3-state Potts model on the Shastry–Sutherland lattice, with J₁, J₂, J₃ and J₆

The infinite Shastry–Sutherland lattice has sites (1,−2), (−2,−1), (2,1), (−1,2), repeated with periods (6,0) and (0,6), with metric R² = x² + y². Each site has one of 3 colours s, and H = Σ J δ(sᵢ, sⱼ), counting each pair once, with couplings labelled by symmetry class.

class | R² | example | pairs per site
1 | 8 | (4,−1) to (2,1) | 1/2
2 | 10 | (2,1) to (−1,2) | 2
3 | 20 | (−2,−1) to (2,1) | 1
6 | 36 | (−4,1) to (2,1) | 2

Bound the ground-state energy per site, E₀, for (J₁, J₂, J₃, J₆) = (3, 2, 1, 2), (6, 5, 3, 1), (−5, 2, 1, 1), (8, −7, 8, 7), (12, −4, 1, 8) and (5, 4, 3, 2).

With spatial averages P = ⟨δ(sᵢ, sⱼ)⟩, the energy per site is E = (1/2)J₁P₁ + 2J₂P₂ + J₃P₃ + 2J₆P₆. An inequality that holds in every state of a small cluster can be averaged over all the cluster's symmetry images. That makes it a linear constraint on these moments in any configuration, periodic or not. Below, a, b, c, … are the values on a cluster's sites, in order, and brackets give the classes of their pairs. Each step adds a constraint that the last optimum violates, and minimizes E again. The steps were picked from a wider search, with the final certificate known.

For (3, 2, 1, 2), E = (3/2)P₁ + 4P₂ + P₃ + 4P₆. Term by term, E ≥ 0 at the moments (P₁, P₂, P₃, P₆) = (0, 0, 0, 0).
On the 4-site cluster a (1,−2), b (2,1), c (−1,2), d (1,4) [cd in class 1; ab, bc, bd in 2; ac in 3; ad in 6], unit weights give ⟨Σ N²⟩ = 4 + 2P₁ + 6P₂ + 2P₃ + 2P₆ ≥ 4+1+1, or L₁ = −1 + P₁ + 3P₂ + P₃ + P₆ ≥ 0. Here N is the total weight of the sites of one colour, and 3 integers with a given sum have the least Σ N² when as equal as possible. It was −1 at the last optimum; now linear programming gives E ≥ 1 at (0, 0, 1, 0).
On the 5-site cluster a (1,−2), b (4,−1), c (2,1), d (−1,2), e (1,4) [bc, de in 1; ab, ac, cd, ce in 2; ad in 3; bd, be in a further class 5, with R² = 34; ae in 6], weights 2, 1, 1, −1, 1 give ⟨Σ N²⟩ = 8 + 8P₂ − 4P₃ + 4P₆ ≥ 4+1+1, or L₂ = 1 + 4P₂ − 2P₃ + 2P₆ ≥ 0. It was −1; now E ≥ 11/10 at (0, 1/10, 7/10, 0).
On a (1,−2), b (2,1), c (−1,2), d (5,2), e (1,4), f (−2,5) [ce in 1; ab, bc, bd, be, cf, ef in 2; ac, de in 3; ad, bf in a further class 4, with R² = 32; ae, cd in 6; af, df in a further class 7, with R² = 58], weights 1, 1, 1, −1, 2, 1 give ⟨Σ N²⟩ = 9 + 4P₁ + 12P₂ − 2P₃ + 2P₆ ≥ 4+4+1, or L₃ = 2P₁ + 6P₂ − P₃ + P₆ ≥ 0. It was −1/10; now E ≥ 10/9 at (0, 1/9, 2/3, 0).
On (1,−2), (−4,1), (1,4) [ab, bc in 5; ac in 6], weights 1, −1, 1 give ⟨Σ N²⟩ = 3 + 2P₆ − 4P₅ ≥ 1, or 1 + P₆ − 2P₅ ≥ 0. On a (−4,1), b (2,1), c (−1,2), d (1,4) [cd in 1; ac, bc, bd in 2; ad in 5; ab in 6], unit weights give ⟨Σ N²⟩ = 4 + 2P₁ + 6P₂ + 2P₆ + 2P₅ ≥ 4+1+1, or −1 + P₁ + 3P₂ + P₆ + P₅ ≥ 0. Adding these two with weights 1 and 2 cancels P₅ and leaves L₄ = −1 + 2P₁ + 6P₂ + 3P₆ ≥ 0. It was −1/3; now E ≥ 7/6 at (0, 1/6, 1/2, 0).
On a (1,−2), b (−2,−1), c (4,−1), d (2,1), e (−1,2), f (5,2), g (1,4), k (−2,5), l (4,5), with [ab] for δ(a, b), add these lines, whose means follow the arrows:
  3([cd] + [eg]) → 6P₁
  2([ad] + [de] + [df] + [dg]) + [ab] + [ac] + [be] + [cf] + [ek] + [fl] + [gk] + [gl] → 16P₂
  [ae] + [bd] + [dl] + [fg] → 4P₃
  2([bc] + [cl]) + [ag] + [bk] + [ef] + [kl] → 8P₆
Over 3⁹ states the least sum is 5, so L₅ = −5 + 6P₁ + 16P₂ + 4P₃ + 8P₆ ≥ 0. It was −1/3; now E ≥ 5/4 at (0, 1/6, 7/12, 0).
The certificate is E − 5/4 = (1/4)L₅ + 2P₆, in which no term is negative. From above, a search of periodic cells suggests colour 1 where 2x + y ≡ 0, 2, 7 mod 9; colour 2 for 4, 6, 8; otherwise colour 3 (12-site cell). Per cell 0 of 6, 6 of 24, 3 of 12 and 0 of 24 pairs are alike, and the moments are (0, 1/4, 1/4, 0), so E₀ = 5/4.
Relative to the ordering energy (a uniformly random configuration’s energy minus this one’s), 7/2 − 5/4 = 9/4, the gap went 56%, 11%, 6.7%, 6.2%, 3.7%, 0, and dropping one constraint reopens it to 3.7% (L₅). The simpler choice of colour 1 at (1,−2), (−1,2); colour 2 at (−2,−1), (2,1); otherwise colour 3, with periods (6,6), (6,−6) (8-site cell) has moments (0, 1/4, 1, 0), so the certificate's nonzero term is L₅ = 3, and it lies (1/4)·3 = 3/4 above the lower bound.

For (6, 5, 3, 1), E = 3P₁ + 10P₂ + 3P₃ + 2P₆. With L₁ to L₅, E ≥ 2 at (0, 0, 0, 1).
On the square a (1,−2), b (−2,−1), c (2,1), d (−1,2) [ab, ac, bd, cd in 2; ad, bc in 3], unit weights give ⟨Σ N²⟩ = 4 + 8P₂ + 4P₃ ≥ 4+1+1, or L₆ = −1 + 4P₂ + 2P₃ ≥ 0. It was −1; now E ≥ 5/2 at (0, 0, 1/2, 1/2).
The certificate is E − 5/2 = 2L₁ + (1/2)L₆ + P₁ + 2P₂. Take colour 1 where y ≡ 1, 5 mod 9; colour 2 for 4, 8; otherwise colour 3 (12-site cell). Per cell 0 of 6, 0 of 24, 6 of 12 and 12 of 24 pairs are alike, which matches the optimum, so E₀ = 5/2.
Relative to the ordering energy, 6 − 5/2 = 7/2, the gap went 14%, 0, and dropping one constraint reopens it to 6.1% (L₁) or 14% (L₆). As P₆ = 1/2 + L₁ − (1/2)L₆ − P₁ − P₂, any configuration within ε of E₀ has 1/2 − ε ≤ P₆ ≤ 1/2 + (1/2)ε.

For (−5, 2, 1, 1), E = −(5/2)P₁ + 4P₂ + P₃ + 2P₆. With L₁ to L₆, E ≥ −2 at (1, 0, 1/2, 0).
On (1,−2), (−1,2), (1,4) [bc in 1; ab in 3; ac in 6], weights 1, −1, 1 give ⟨Σ N²⟩ = 3 − 2P₁ − 2P₃ + 2P₆ ≥ 1, or L₇ = 1 − P₁ − P₃ + P₆ ≥ 0. It was −1/2; now E ≥ −3/2 at (1, 1/4, 0, 0).
The certificate is E + 3/2 = L₆ + L₇ + (3/2)(1 − P₁) + P₆. Take colour 1 where x + y ≡ 1, 5 mod 12; colour 2 for 3; otherwise colour 3 (8-site cell). Per cell 4 of 4, 4 of 16, 0 of 8 and 0 of 16 pairs are alike, which matches the optimum, so E₀ = −3/2.
Relative to the ordering energy, 3/2 + 3/2 = 3, the gap went 17%, 0, and dropping one constraint reopens it to 33% (L₆) or 17% (L₇). For general couplings the multipliers are J₂/2 on L₆, J₂ − J₃ on L₇, (2J₃ − J₁ − 2J₂)/2 on (1 − P₁) and J₃ + 2J₆ − J₂ on P₆. Varying J₃ alone, the proof holds for 0 ≤ J₃ ≤ 2.

For (8, −7, 8, 7), E = 4P₁ − 14P₂ + 8P₃ + 14P₆. With L₁ to L₇, E ≥ −14 at (0, 1, 0, 0).
On (1,−2), (2,1), (−1,2) [ab, bc in 2; ac in 3], weights 1, −1, 1 give ⟨Σ N²⟩ = 3 − 4P₂ + 2P₃ ≥ 1, or L₈ = 1 − 2P₂ + P₃ ≥ 0. It was −1; now E ≥ −7 at (0, 1/2, 0, 0).
On the sites of L₁, weights 1, −1, 1, 1 give ⟨Σ N²⟩ = 4 + 2P₁ − 6P₂ + 2P₃ + 2P₆ ≥ 1+1, or L₉ = 1 + P₁ − 3P₂ + P₃ + P₆ ≥ 0. It was −1/2; now E ≥ −5 at (1/2, 1/2, 0, 0).
The certificate is E + 5 = L₈ + 4L₉ + 3P₃ + 10P₆. Take colour 1 where x − y ≡ 0, 4, 5 mod 9; colour 2 for 3, 7, 8; otherwise colour 3 (12-site cell). Per cell 3 of 6, 12 of 24, 0 of 12 and 0 of 24 pairs are alike, which matches the optimum, so E₀ = −5.
Relative to the ordering energy, 4 + 5 = 9, the gap went 100%, 22%, 0, and dropping one constraint reopens it to 3.7% (L₈) or 22% (L₉). For general couplings the multipliers are (−3J₁ − 4J₂)/4 on L₈, J₁/2 on L₉, (J₁ + 4J₂ + 4J₃)/4 on P₃ and (4J₆ − J₁)/2 on P₆. Varying J₂ alone, the proof holds for −10 ≤ J₂ ≤ −6.

For (12, −4, 1, 8), E = 6P₁ − 8P₂ + P₃ + 16P₆. With L₁ to L₉, E ≥ −13/3 at (0, 2/3, 1, 0).
On (2,1), (−1,2), (1,4) [bc in 1; ab, ac in 2], weights −1, 1, 1 give ⟨Σ N²⟩ = 3 + 2P₁ − 4P₂ ≥ 1, or L₁₀ = 1 + P₁ − 2P₂ ≥ 0. It was −1/3; now E ≥ −7/2 at (0, 1/2, 1/2, 0).
On a (1,−2), b (−2,−1), c (−4,1), d (2,1), e (−1,2), f (1,4), add:
  3([bc] + [ef]) → 6P₁
  [ab] − 2([ad] + [be]) − 3([ce] + [df]) − 4[de] → −13P₂
  [ae] + [bd] → 2P₃
  3([af] + [cd]) → 6P₆
Over 3⁶ states the least sum is −5, so L₁₁ = 5 + 6P₁ − 13P₂ + 2P₃ + 6P₆ ≥ 0. It was −1/2; now E ≥ −13/4 at (0, 1/2, 3/4, 0).
The certificate is E + 13/4 = (3/4)L₁₀ + (1/2)L₁₁ + (9/4)P₁ + 13P₆. Take colour 1 where 2x + y ≡ 0, 4, 5 mod 9; colour 2 for 1, 2, 6; otherwise colour 3 (12-site cell). Per cell 0 of 6, 12 of 24, 9 of 12 and 0 of 24 pairs are alike, which matches the optimum, so E₀ = −13/4.
Relative to the ordering energy, 5 + 13/4 = 33/4, the gap went 13%, 3.0%, 0, and dropping one constraint reopens it to 0.70% (L₁₀) or 3.0% (L₁₁). As P₃ = 3/4 − (13/4)L₁₀ + (1/2)L₁₁ + (1/4)P₁ − 3P₆, any configuration within ε of E₀ has 3/4 − (13/3)ε ≤ P₃ ≤ 3/4 + ε.

For (5, 4, 3, 2), E = (5/2)P₁ + 8P₂ + 3P₃ + 4P₆. With L₁ to L₁₁, E ≥ 21/8 at (1/4, 1/4, 0, 0).
On a (1,−2), b (−2,−1), c (4,−1), d (2,1), e (−1,2), f (5,2), g (1,4), k (4,5), add:
  2([cd] + [eg]) → 4P₁
  2([ab] + [ad] + [be] + [de] + [df] + [dg] + [fk] + [gk]) + [ac] + [cf] → 18P₂
  2([ae] + [bd] + [dk] + [fg]) → 8P₃
  2([bc] + [ck]) + [ag] + [ef] → 6P₆
Over 3⁸ states the least sum is 6, so L₁₂ = −3 + 2P₁ + 9P₂ + 4P₃ + 3P₆ ≥ 0. It was −1/4; now E ≥ 8/3 at (0, 1/3, 0, 0).
The certificate is E − 8/3 = (13/6)L₁ + (1/6)L₁₂ + (1/6)P₃ + (4/3)P₆. Take colour 1 at (4,−7), (−4,−5), (−7,−4), (1,−2), (10,−1), (2,1), (5,2), (−5,4), (−2,5), (8,7), (−1,8), (7,10); colour 2 at (−2,−7), (8,−5), (5,−4), (−5,−2), (4,−1), (−4,1), (−1,2), (7,4), (10,5), (2,7), (−7,8), (1,10); otherwise colour 3, with periods (18,0), (0,18) (36-site cell). Per cell 0 of 18, 24 of 72, 0 of 36 and 0 of 72 pairs are alike, which matches the optimum, so E₀ = 8/3.
Relative to the ordering energy, 35/6 − 8/3 = 19/6, the gap went 1.3%, 0, and dropping one constraint reopens it to 1.9% (L₁) or 1.3% (L₁₂). The simpler choice of colour 1 where 2x + y ≡ 0, 2, 7 mod 9; colour 2 for 4, 6, 8; otherwise colour 3 (12-site cell) has moments (0, 1/4, 1/4, 0), so the certificate's nonzero terms are L₁₂ = 1/4 and P₃ = 1/4, and it lies (1/6)·(1/4) + (1/6)·(1/4) = 1/12 above the lower bound.

The searches whose results were kept took 0.5 s.